The Lipkin–Meshkov–Glick model with 50 fermions: bounds from sums of squares

50 fermions occupy two 50-fold levels a distance 60 apart, in the multiplet of largest quasi-spin. They have the pair-scattering term −(S₊² + S₋²)/2, an exchange term 2 (S_x² + S_y²) and a one-body mixing −12 S_x. On the 51 states of S = 25, with [S_x, S_y] = iS_z,
H = S_x² + 3 S_y² − 12 S_x + 60 S_z.
Bound the lowest eigenvalue E.

Bounds are rounded outwards (lower ones down, upper ones up). Gaps and percentages come from the printed numbers, unless stated otherwise.

A coherent state along the unit vector n has ⟨S_x²⟩ = 612.5 n_x² + 12.5, so ⟨H⟩ = 612.5 n_x² + 1837.5 n_y² − 300 n_x + 1500 n_z + 50. At n = (0.11, 0, −√0.9879), E ≤ −1466.48. At the unrounded minimum the curvatures of ⟨H⟩/S are 108.8 and 207.4, so harmonic fluctuations would lower its −1466.486 by (√207.4 − √108.8)²/4, to −1470.428 (uncertified). With m the projection on the unrounded best n, the states m = 24 and 23 lie 158 and 312 above m = 25, and |⟨25|H|23⟩| ≈ 35.2. Mixing m ≥ 23 gives E ≤ −1470.408, m ≥ 21 gives E ≤ −1470.550 and m ≥ 17 gives E ≤ −1470.555.

Berezin–Lieb. H is an integral over coherent-state projectors, which resolve the identity, of a function found by S_x → 26 n_x and S_x² → 26·26.5 n_x² − 13. So E is at least that function's minimum on the sphere. The function is 689 n_x² + 2067 n_y² − 312 n_x + 1560 n_z − 52. Adding 785.46 (n² − 1) and completing squares, E ≥ −52 − 785.46 − 156²/1474.46 − 780²/785.46 ≥ −1628.55.

Real squares. Adding 1.18 times the Casimir S_x² + S_y² + S_z² = 650 gives H + 767 = 2.18 S_x² + 4.18 S_y² + 1.18 S_z² − 12 S_x + 60 S_z. Completing each square, E ≥ −767 − 6²/2.18 − 30²/1.18 ≥ −1546.23. Equality would need the sharp values S_x ≈ 2.75, S_y = 0 and S_z ≈ −25.4, against ΔS_x ΔS_y ≥ |⟨S_z⟩|/2 ≈ 12.7.

Complex squares are positive too, and bring in the commutators:
A = 2.148 S_x − 2.975 iS_y − 5.9115, A†A = 4.613904 S_x² + 8.850625 S_y² − 25.395804 S_x + 6.3903 S_z + 34.94583225,
B = 1.148 S_z − 0.177 iS_y + 28.5125, B†B = 0.031329 S_y² + 1.317904 S_z² − 0.203196 S_x + 65.4647 S_z + 812.96265625.
With 1.148 times the Casimir,
H + 746.2 = 2.148 S_x² + 4.148 S_y² + 1.148 S_z² − 12 S_x + 60 S_z = A†A/2.148 + B†B/1.148 + r S_y² − 5.9115²/2.148 − 28.5125²/1.148,
where r = 4.148 − 2.975²/2.148 − 0.177²/1.148 ≈ 0.00031 > 0. So E ≥ −746.2 − 5.9115²/2.148 − 28.5125²/1.148 ≥ −1470.625.

Diagonalization gives E ≤ −1470.55540, which is about 4.07 below the best coherent state's −1466.486. Gaps are shares of that 4.07. The ground state's unrounded moments give ⟨A†A/2.148⟩ ≈ 0.0016, ⟨B†B/1.148⟩ ≈ 0.065 and ⟨r S_y²⟩ ≈ 0.0028. The harmonic estimate is too high by 3.1%. The best sums of squares of polynomials of degree d in the spin give these bounds, beside the (uncertified) moments of their dual solutions. Each row has its own certificate, which isn't printed, so d = 1 can beat the rounded squares above.
d | operators | E ≥ | gap | ⟨S_x²⟩ | ⟨S_y²⟩ | ⟨S_z²⟩ | ⟨S_x⟩ | ⟨S_z⟩ | time
1 | 4 | −1470.62159 | 1.6% | 24.76 | 8.96 | 616.28 | 2.75 | −24.82 | 20 ms
2 | 9 | −1470.55541 | 0.00025% | 24.66 | 9.01 | 616.33 | 2.75 | −24.82 | 60 ms
exact | – | −1470.55541 | – | 24.66 | 9.01 | 616.33 | 2.75 | −24.82 | –

For other spins, with the linear terms multiplied by S/25, the energy, that scale and each method's gap are below. The row S = 25 uses the figures above, and the others unrounded ones.
S | E ≤ | scale | Berezin–Lieb | real squares | d = 1 | d = 2
6 | −76.36 | 0.989 | 3984% | 1813% | 6.6% | ≤0.01%
25/2 | −356.20 | 2.04 | 3916% | 1845% | 3.2% | ≤0.01%
25 | −1470.55 | 4.07 | 3882% | 1859% | 1.6% | 0.00025%
50 | −5973.76 | 8.12 | 3866% | 1867% | 0.82% | ≤0.01%
100 | −24078.21 | 16.2 | 3857% | 1871% | 0.41% | ≤0.01%